A Delsarte–Yudin test of the 3-element subsets of 7 objects as a ground state of −r on S⁵

N = 35 classical particles lie on the unit sphere in ℝ⁶, and r is the chord between two. The energy E sums −r over all 595 pairs, and E₀ is its minimum. The candidate is the vectors in ℝ⁷ with 3 entries 4 and 4 entries −3, normalized, in the hyperplane of zero sum.

Bounds are rounded outwards (lower ones down, upper ones up). Unlike other decimals, differences from a bound (also as percentages) use its printed value.

Each has squared length 84. Moving j of the positive entries, in C(3, j) C(4, j) ways, lowers the dot product by 49j, so the inner product of the unit vectors is 1 − (7/12)j.

With t = x·y = 1 − r²/2, a pair has f(t) = −(2 − 2t)^(1/2). The zonal polynomials of S⁵ are P₁ = t, P₂ = (6t² − 1)/5, P₃ = (8t³ − 3t)/5, P₄ = (80t⁴ − 48t² + 3)/35, P₅ = (24t⁵ − 20t³ + 3t)/7, … Decimals are calculated from unrounded values, and then rounded.
t | partners n | f | P₂ | P₃ | P₄ | P₅
−3/4 | 4 | −1.870829 | 19/40 | −9/40 | 3/80 | 9/128
−1/6 | 18 | −1.527525 | −1/6 | 5/54 | 4/81 | −19/324
5/12 | 12 | −1.080123 | 1/120 | −29/216 | −541/6480 | 155/10368
So E/N = ½ Σ n f = −23.9701. The candidate's structure factors S_k = 1 + Σ n P_k are S₁ = 0, S₂ = 0, S₃ = 7/45, S₄ = 28/27, S₅ = 175/432, so it's a 2-design. Any configuration's S_k are sums of squares, and for h = Σ c_k P_k,
2E/N = 35c₀ − h(1) + Σ n (f − h) + Σ_(k≥1) c_k S_k.
A bound needs h ≤ f and c₁, c₂, … ≥ 0.

Interpolating f at its own −3/4, −3/4, −1/6, −1/6, 5/12, 5/12 gives Newton coefficients −1.870829, 0.5345225, 0.09256755, 0.03566414, 0.02760257, 0.0269308, and h = −1.380819 + 0.7472224 P₁ + 0.179577 P₂ + 0.07343819 P₃ + 0.02876761 P₄ + 0.007854816 P₅. It proves E₀/N ≥ −23.9924, and misses the candidate by (c₃S₃ + c₄S₄ + c₅S₅)/2 ≈ 0.022.

In an ideal 4-design, the 34 partners would have Σt = −1, Σt² = 29/6, Σt³ = −1, Σt⁴ = 19/16. Radau quadrature puts them at −1 and the roots of 184t² + 14t − 23, that is at −1, −0.3936, 0.3176, with weights 0.63, 15.41, 17.95. Let h touch f nearby. The divided differences of f at −1, −1/3, −1/3, 1/3, 1/3 are
order 0: −2, −1.632993, −1.632993, −1.154701, −1.154701
order 1: 0.5505103, 0.6123724, 0.7174389, 0.8660254
order 2: 0.09279327, 0.1575997, 0.2228797
order 3: 0.04860486, 0.09791993
order 4: 0.0369863
Newton's products expand as
t + 1 = 1 + P₁
(t + 1)(t + 1/3) = 1/2 + (4/3) P₁ + (5/6) P₂
(t + 1)(t + 1/3)² = 7/18 + (83/72) P₁ + (25/18) P₂ + (5/8) P₃
(t + 1)(t + 1/3)²(t − 1/3) = 1/16 + (19/54) P₁ + (37/54) P₂ + (5/6) P₃ + (7/16) P₄
So h = −1.38188 + 0.7432789 P₁ + 0.1701769 P₂ + 0.06119996 P₃ + 0.01618151 P₄. The slack f − h = (t + 1)(t + 1/3)²(t − 1/3)² f⁽⁵⁾(ξ)/120 is nonnegative, like every derivative of f. Hence E₀/N ≥ (35c₀ − h(1))/2 ≈ (35 × (−1.38188) − (−0.39104))/2, and
−23.9874 ≤ E₀/N ≤ −23.9701.

These bounds differ by 0.0173, which is 3.4% of the 0.516 saved over random positions. Of the slack, 9.7% comes from t = −3/4, 6.8% from t = −1/6, 7.2% from t = 5/12, 27.6% from S₃ and 48.7% from S₄. The candidate is not a ground state: numerical descent reaches a verified E/N ≤ −23.9846, which is below the candidate's E/N by 0.0145, or 84% of the gap. So −23.9874 ≤ E₀/N ≤ −23.9846.

Lower degrees give −24.40 (degree 1, contacts at −0.029), −24.09 (degree 2, contacts at −1, 0.116) and −23.993 (degree 3, contacts at −0.47, 0.291).